Anticommuting sets for an Ising model with Dzyaloshinskii–Moriya terms on a graph of five sites and five bonds

Each site has a spin ½ with Pauli matrices X, Y, Z, and a string is a product of these. Enclose the lowest eigenvalue E₀ of
  (a) H = −Z₁Z₂ + Z₁Z₃ + Z₂Z₄ + Z₃Z₄ + 2Z₄Z₅ + X₁Z₂ − Z₁X₂ + X₁Z₃ − Z₁X₃ + X₂Z₄ − Z₂X₄ + X₃Z₄ − Z₃X₄ + 2X₄Z₅ − 2Z₄X₅
  (b) H = 3Z₁Z₂ + 3Z₁Z₃ + 3Z₂Z₄ + 3Z₃Z₄ + 2Z₄Z₅ + X₁Z₂ − Z₁X₂ + X₁Z₃ − Z₁X₃ + X₂Z₄ − Z₂X₄ + X₃Z₄ − Z₃X₄ + X₄Z₅ − Z₄X₅
  (c) H = Z₁Z₂ + Z₁Z₃ + Z₂Z₄ + Z₃Z₄ + 3Z₄Z₅ + X₁Z₂ − Z₁X₂ + X₁Z₃ − Z₁X₃ + 2X₂Z₄ − 2Z₂X₄ + 2X₃Z₄ − 2Z₃X₄ + X₄Z₅ − Z₄X₅

Bounds are rounded outwards (lower ones down, upper ones up). Percentages come from the rounded numbers as printed.

(a) Giving each term its own lowest eigenvalue, E₀ ≥ −18. These terms anticommute:
  Z₁Z₂ with X₁Z₂, Z₁X₂, X₁Z₃, X₂Z₄
  Z₁Z₃ with X₁Z₂, X₁Z₃, Z₁X₃, X₃Z₄
  Z₂Z₄ with Z₁X₂, X₂Z₄, Z₂X₄, Z₃X₄, X₄Z₅
  Z₃Z₄ with Z₁X₃, Z₂X₄, X₃Z₄, Z₃X₄, X₄Z₅
  Z₄Z₅ with Z₂X₄, Z₃X₄, X₄Z₅, Z₄X₅
  X₁Z₂ with Z₁X₃, X₂Z₄
  Z₁X₂ with X₁Z₃, Z₂X₄
  X₁Z₃ with X₃Z₄
  Z₁X₃ with Z₃X₄
  X₂Z₄ with Z₃X₄, X₄Z₅
  Z₂X₄ with X₃Z₄, Z₄X₅
  X₃Z₄ with X₄Z₅
  Z₃X₄ with Z₄X₅
A sum Σ aP of mutually anticommuting strings squares to Σ a², so it is at least −√(Σ a²). Splitting the terms into such groups,
  −Z₁X₂ − Z₁Z₂ + X₁Z₃ ≥ −√(1 + 1 + 1) = −√3
  X₁Z₂ − Z₁X₃ + Z₁Z₃ ≥ −√(1 + 1 + 1) = −√3
  −Z₂X₄ + X₃Z₄ + Z₃Z₄ ≥ −√(1 + 1 + 1) = −√3
  −Z₃X₄ − 2Z₄X₅ + 2Z₄Z₅ ≥ −√(1 + 4 + 4) = −3
  X₂Z₄ + Z₂Z₄ + 2X₄Z₅ ≥ −√(1 + 1 + 4) = −√6
and E₀ ≥ −3 − 3√3 − √6 ≥ −10.6457.

Putting a = ⟨P⟩ gives Σ⟨P⟩² ≤ 1 on any such set. These inequalities can be added with weights, even where the sets overlap. The weighted sets
  1 × {Z₁Z₂, Z₁X₂, X₁Z₃}
  1 × {Z₁Z₃, X₁Z₂, Z₁X₃}
  1 × {Z₂Z₄, X₂Z₄, X₄Z₅}
  1 × {Z₃Z₄, X₃Z₄, X₄Z₅}
  1 × {Z₄Z₅, Z₂X₄, Z₄X₅}
  1 × {Z₄Z₅, Z₃X₄, Z₄X₅}
add up to ⟨Z₁Z₂⟩² + ⟨Z₁Z₃⟩² + ⟨Z₂Z₄⟩² + ⟨Z₃Z₄⟩² + 2⟨Z₄Z₅⟩² + ⟨X₁Z₂⟩² + ⟨Z₁X₂⟩² + ⟨X₁Z₃⟩² + ⟨Z₁X₃⟩² + ⟨X₂Z₄⟩² + ⟨Z₂X₄⟩² + ⟨X₃Z₄⟩² + ⟨Z₃X₄⟩² + 2⟨X₄Z₅⟩² + 2⟨Z₄X₅⟩² ≤ 6. By Cauchy–Schwarz, with each squared coupling divided by its coefficient in that sum,
  ⟨H⟩² ≤ 6·(1 + 1 + 1 + 1 + 4/2 + 1 + 1 + 1 + 1 + 1 + 1 + 1 + 1 + 4/2 + 4/2) = 108,
so E₀ ≥ −6√3 ≥ −10.3924.

For an upper bound, take these blocks side by side (unnormalized, with Z = 1 on ↑):
  4|↑↑⟩ + 3|↑↓⟩ − 2|↓↑⟩ on sites 1 and 3, with ⟨X₁⟩ = ⟨X₁Z₃⟩ = −16/29, ⟨Z₁⟩ = 21/29, ⟨X₃⟩ = ⟨Z₁X₃⟩ = 24/29, ⟨Z₃⟩ = 11/29, ⟨Z₁Z₃⟩ = 3/29
  3|↑⟩ + |↓⟩ on site 2, with ⟨X₂⟩ = 3/5, ⟨Z₂⟩ = 4/5
  |↑↑⟩ + 2|↑↓⟩ − 7|↓↑⟩ + 4|↓↓⟩ on sites 4 and 5, with ⟨X₄⟩ = 1/35, ⟨Z₄⟩ = −6/7, ⟨X₄Z₅⟩ = −3/7, ⟨Z₄X₅⟩ = 6/7, ⟨Z₄Z₅⟩ = −18/35
A term's mean is the product of its parts' means in the blocks. This gives ⟨H⟩ = −(21/29)·(4/5) + 3/29 + (4/5)·(−6/7) + (11/29)·(−6/7) + 2·(−18/35) + (−16/29)·(4/5) − (21/29)·(3/5) − 16/29 − 24/29 + (3/5)·(−6/7) − (4/5)·(1/35) + (24/29)·(−6/7) − (11/29)·(1/35) + 2·(−3/7) − 2·(6/7) ≤ −8.5992.

Hence −10.3924 ≤ E₀ ≤ −8.5992, a gap of 21% of the trial energy's depth below the spectrum's mean (at 0). Numerically (uncertified) E₀ ≈ −8.9513, so the lower bound has 80% of the slack.

(b) Term by term, E₀ ≥ −24. Grouping the terms,
  −Z₁X₂ + 3Z₁Z₂ + X₁Z₃ ≥ −√(1 + 9 + 1) = −√11
  X₁Z₂ − Z₁X₃ + 3Z₁Z₃ ≥ −√(1 + 1 + 9) = −√11
  −Z₂X₄ + X₃Z₄ + 3Z₃Z₄ ≥ −√(1 + 1 + 9) = −√11
  −Z₃X₄ − Z₄X₅ + 2Z₄Z₅ ≥ −√(1 + 1 + 4) = −√6
  X₂Z₄ + 3Z₂Z₄ + X₄Z₅ ≥ −√(1 + 9 + 1) = −√11
and E₀ ≥ −√6 − 4√11 ≥ −15.7160.

For an upper bound, take these blocks side by side:
  |↑↑⟩ − 6|↓↑⟩ on sites 1 and 3, with ⟨X₁⟩ = ⟨X₁Z₃⟩ = −12/37, ⟨Z₁⟩ = ⟨Z₁Z₃⟩ = −35/37, ⟨X₃⟩ = ⟨Z₁X₃⟩ = 0, ⟨Z₃⟩ = 1
  4|↑↓↑⟩ − |↑↓↓⟩ on sites 2, 4 and 5, with ⟨X₂⟩ = ⟨X₄⟩ = ⟨X₂Z₄⟩ = ⟨Z₂X₄⟩ = ⟨X₄Z₅⟩ = 0, ⟨Z₂⟩ = 1, ⟨Z₄⟩ = ⟨Z₂Z₄⟩ = −1, ⟨Z₄X₅⟩ = 8/17, ⟨Z₄Z₅⟩ = −15/17
This gives ⟨H⟩ = 3·(−35/37) + 3·(−35/37) + 3·(−1) + 3·(−1) + 2·(−15/17) − 12/37 − 12/37 − 8/17 = −9158/629 ≤ −14.5596.

Hence −15.7160 ≤ E₀ ≤ −14.5596, a gap of 7.9% of the trial energy's depth below the spectrum's mean (at 0). Numerically E₀ ≈ −14.6781, so the lower bound has 90% of the slack.

(c) Term by term, E₀ ≥ −21. Grouping the terms,
  −Z₁X₂ + Z₁Z₂ + X₁Z₃ ≥ −√(1 + 1 + 1) = −√3
  X₁Z₂ − Z₁X₃ + Z₁Z₃ ≥ −√(1 + 1 + 1) = −√3
  −2Z₂X₄ + 2X₃Z₄ + Z₃Z₄ ≥ −√(4 + 4 + 1) = −3
  −2Z₃X₄ − Z₄X₅ + 3Z₄Z₅ ≥ −√(4 + 1 + 9) = −√14
  2X₂Z₄ + Z₂Z₄ + X₄Z₅ ≥ −√(4 + 1 + 1) = −√6
and E₀ ≥ −3 − 2√3 − √6 − √14 ≥ −12.6553.

The weighted sets
  3 × {Z₁Z₂, Z₁X₂, X₁Z₃}
  3 × {Z₁Z₃, X₁Z₂, Z₁X₃}
  1 × {Z₁Z₂, X₁Z₂, X₂Z₄}
  5 × {Z₂Z₄, X₂Z₄, Z₃X₄}
  1 × {Z₁Z₃, X₁Z₃, X₃Z₄}
  1 × {Z₃Z₄, Z₂X₄, X₃Z₄}
  4 × {Z₃Z₄, X₃Z₄, X₄Z₅}
  6 × {Z₄Z₅, Z₂X₄, Z₄X₅}
  2 × {Z₄Z₅, Z₃X₄, Z₄X₅}
add up to 4⟨Z₁Z₂⟩² + 4⟨Z₁Z₃⟩² + 5⟨Z₂Z₄⟩² + 5⟨Z₃Z₄⟩² + 8⟨Z₄Z₅⟩² + 4⟨X₁Z₂⟩² + 3⟨Z₁X₂⟩² + 4⟨X₁Z₃⟩² + 3⟨Z₁X₃⟩² + 6⟨X₂Z₄⟩² + 7⟨Z₂X₄⟩² + 6⟨X₃Z₄⟩² + 7⟨Z₃X₄⟩² + 4⟨X₄Z₅⟩² + 8⟨Z₄X₅⟩² ≤ 26. By Cauchy–Schwarz,
  ⟨H⟩² ≤ 26·(1/4 + 1/4 + 1/5 + 1/5 + 9/8 + 1/4 + 1/3 + 1/4 + 1/3 + 4/6 + 4/7 + 4/6 + 4/7 + 1/4 + 1/8) = 5499/35,
so E₀ ≥ −12.5346.

For an upper bound, take these blocks side by side:
  |↑⟩ − 5|↓⟩ on site 1, with ⟨X₁⟩ = −5/13, ⟨Z₁⟩ = −12/13
  7|↑↑↑⟩ + 4|↑↑↓⟩ − 4|↑↓↑⟩ − 4|↓↑↑⟩ + 4|↓↓↑⟩ − |↓↓↓⟩ on sites 2, 3 and 4, with ⟨X₂⟩ = ⟨X₃⟩ = ⟨X₂Z₄⟩ = ⟨X₃Z₄⟩ = −44/57, ⟨Z₂⟩ = ⟨Z₃⟩ = ⟨X₄⟩ = 8/19, ⟨Z₄⟩ = 40/57, ⟨Z₂X₄⟩ = ⟨Z₃X₄⟩ = 32/57, ⟨Z₂Z₄⟩ = ⟨Z₃Z₄⟩ = 3/19
  |↑⟩ + 6|↓⟩ on site 5, with ⟨X₅⟩ = 12/37, ⟨Z₅⟩ = −35/37
This gives ⟨H⟩ = (−12/13)·(8/19) + (−12/13)·(8/19) + 3/19 + 3/19 + 3·(40/57)·(−35/37) + (−5/13)·(8/19) − (−12/13)·(−44/57) + (−5/13)·(8/19) − (−12/13)·(−44/57) + 2·(−44/57) − 2·(32/57) + 2·(−44/57) − 2·(32/57) + (8/19)·(−35/37) − (40/57)·(12/37) ≤ −10.1612.

Hence −12.5346 ≤ E₀ ≤ −10.1612, a gap of 23% of the trial energy's depth below the spectrum's mean (at 0). Numerically E₀ ≈ −10.7443, so the lower bound has 75% of the slack.